Shooting with a truncated series for a quadratic-plus-quartic potential in five dimensions

(a) A particle in five dimensions has H = −∇² + V with V = r⁴/2 + r²/4 (ħ²/2m = 1). E₀ is its lowest energy. Enclose E₀ with a few terms of a Taylor series.
(b) As in (a), with V = r⁴/2 + r².
(c) As in (a), with V = r⁴/2 + 2r².

Bounds are rounded outwards (lower ones down, upper ones up). Gaps and percentages come from the rounded numbers as printed.

(a) The ground state has no node, so work among radial states. Here ∇²ψ = ψ″ + 4ψ′/r, with weight r⁴.

Solve (H − E)Pφ = 0 by a series P = Σcₙrⁿ with c₀ = 1, and cut it off, leaving (H − E)Pφ = Rφ. If P > 0 and R ≥ 0, Barta's inequality gives E₀ ≥ E. If R ≤ 0 up to a first zero of P, then Pφ cut off there is a trial state, and E₀ ≤ E.

With E = 17/3 and φ = e^(−r²), n(n + 3)cₙ = (4n − 11/3)cₙ₋₂ − (15/4)cₙ₋₄ + (1/2)cₙ₋₆. So c₂ = (13/3)/10 = 13/30 and c₄ = (481/90 − 15/4)/28 = 41/720. Stopping there,
  P = 41r⁴/720 + 13r²/30 + 1 > 0
  R = 41r⁸/1440 + r⁶/320 + 71r⁴/2160 ≥ 0
so E₀ ≥ 17/3 > 5.66.

With E = 25/4 and φ = e^(−3r²/4), n(n + 3)cₙ = (3n − 19/4)cₙ₋₂ − 2cₙ₋₄ + (1/2)cₙ₋₆. So c₂ = (5/4)/10 = 1/8 and c₄ = (29/32 − 2)/28 = −5/128. Stopping there,
  P(3) = 1 + 9/8 − 405/128 < 0
  −R = 5r⁸/256 − 9r⁶/64 + 137r⁴/512 = (5/256)r⁴(r² − 18/5)² + 37r⁴/2560 ≥ 0 up to r = 3
so E₀ ≤ 25/4 = 6.25.

So 5.66 ≤ E₀ ≤ 6.25, a gap of 9.7% of the zero-point energy. Numerically (uncertified) E₀ ≈ 6.054. On the same scale the lower bound misses it by 6.5%, and the upper by 3.2%.

(b) With E = 20/3 and φ = e^(−r²), n(n + 3)cₙ = (4n − 14/3)cₙ₋₂ − 3cₙ₋₄ + (1/2)cₙ₋₆. So c₂ = (10/3)/10 = 1/3 and c₄ = (34/9 − 3)/28 = 1/36. Stopping there,
  P = r⁴/36 + r²/3 + 1 > 0
  R = r⁸/72 + r⁶/12 + r⁴/27 ≥ 0
so E₀ ≥ 20/3 > 6.66.

With E = 29/4 and φ = e^(−r²), n(n + 3)cₙ = (4n − 21/4)cₙ₋₂ − 3cₙ₋₄ + (1/2)cₙ₋₆. So c₂ = (11/4)/10 = 11/40, c₄ = (473/160 − 3)/28 = −1/640 and c₆ = (−15/512 − 33/40 + 1/2)/54 = −907/138240. Stopping there,
  P(4) = 1 + 22/5 − 2/5 − 3628/135 < 0
  −R = 907r¹⁰/276480 − 871r⁸/46080 + 3685r⁶/110592 = (907/276480)r⁶(r² − 3)² + r⁸/1280 + 2099r⁶/552960 ≥ 0 up to r = 4
so E₀ ≤ 29/4 = 7.25.

So 6.66 ≤ E₀ ≤ 7.25, a gap of 8.2% of the zero-point energy. Numerically (uncertified) E₀ ≈ 7.204. On the same scale the lower bound misses it by 7.6%, and the upper by 0.64%.

(c) With E = 25/3 and φ = e^(−5r²/4), n(n + 3)cₙ = (5n − 35/6)cₙ₋₂ − (17/4)cₙ₋₄ + (1/2)cₙ₋₆. So c₂ = (25/6)/10 = 5/12 and c₄ = (425/72 − 17/4)/28 = 17/288. Stopping there,
  P = 17r⁴/288 + 5r²/12 + 1 > 0
  R = 17r⁸/576 − 49r⁶/1152 + 269r⁴/1728 = (17/576)r⁴(r² − 49/68)² + 65965r⁴/470016 ≥ 0
so E₀ ≥ 25/3 > 8.33.

With E = 35/4 and φ = e^(−r²), n(n + 3)cₙ = (4n − 27/4)cₙ₋₂ − 2cₙ₋₄ + (1/2)cₙ₋₆. So c₂ = (5/4)/10 = 1/8 and c₄ = (37/32 − 2)/28 = −27/896. Stopping there,
  P(4) = 1 + 2 − 54/7 < 0
  −R = 27r⁸/1792 − 55r⁶/448 + 967r⁴/3584 = (27/1792)r⁴(r² − 110/27)² + 1909r⁴/96768 ≥ 0 up to r = 4
so E₀ ≤ 35/4 = 8.75.

So 8.33 ≤ E₀ ≤ 8.75, a gap of 4.9% of the zero-point energy. Numerically (uncertified) E₀ ≈ 8.573. On the same scale the lower bound misses it by 2.8%, and the upper by 2.1%.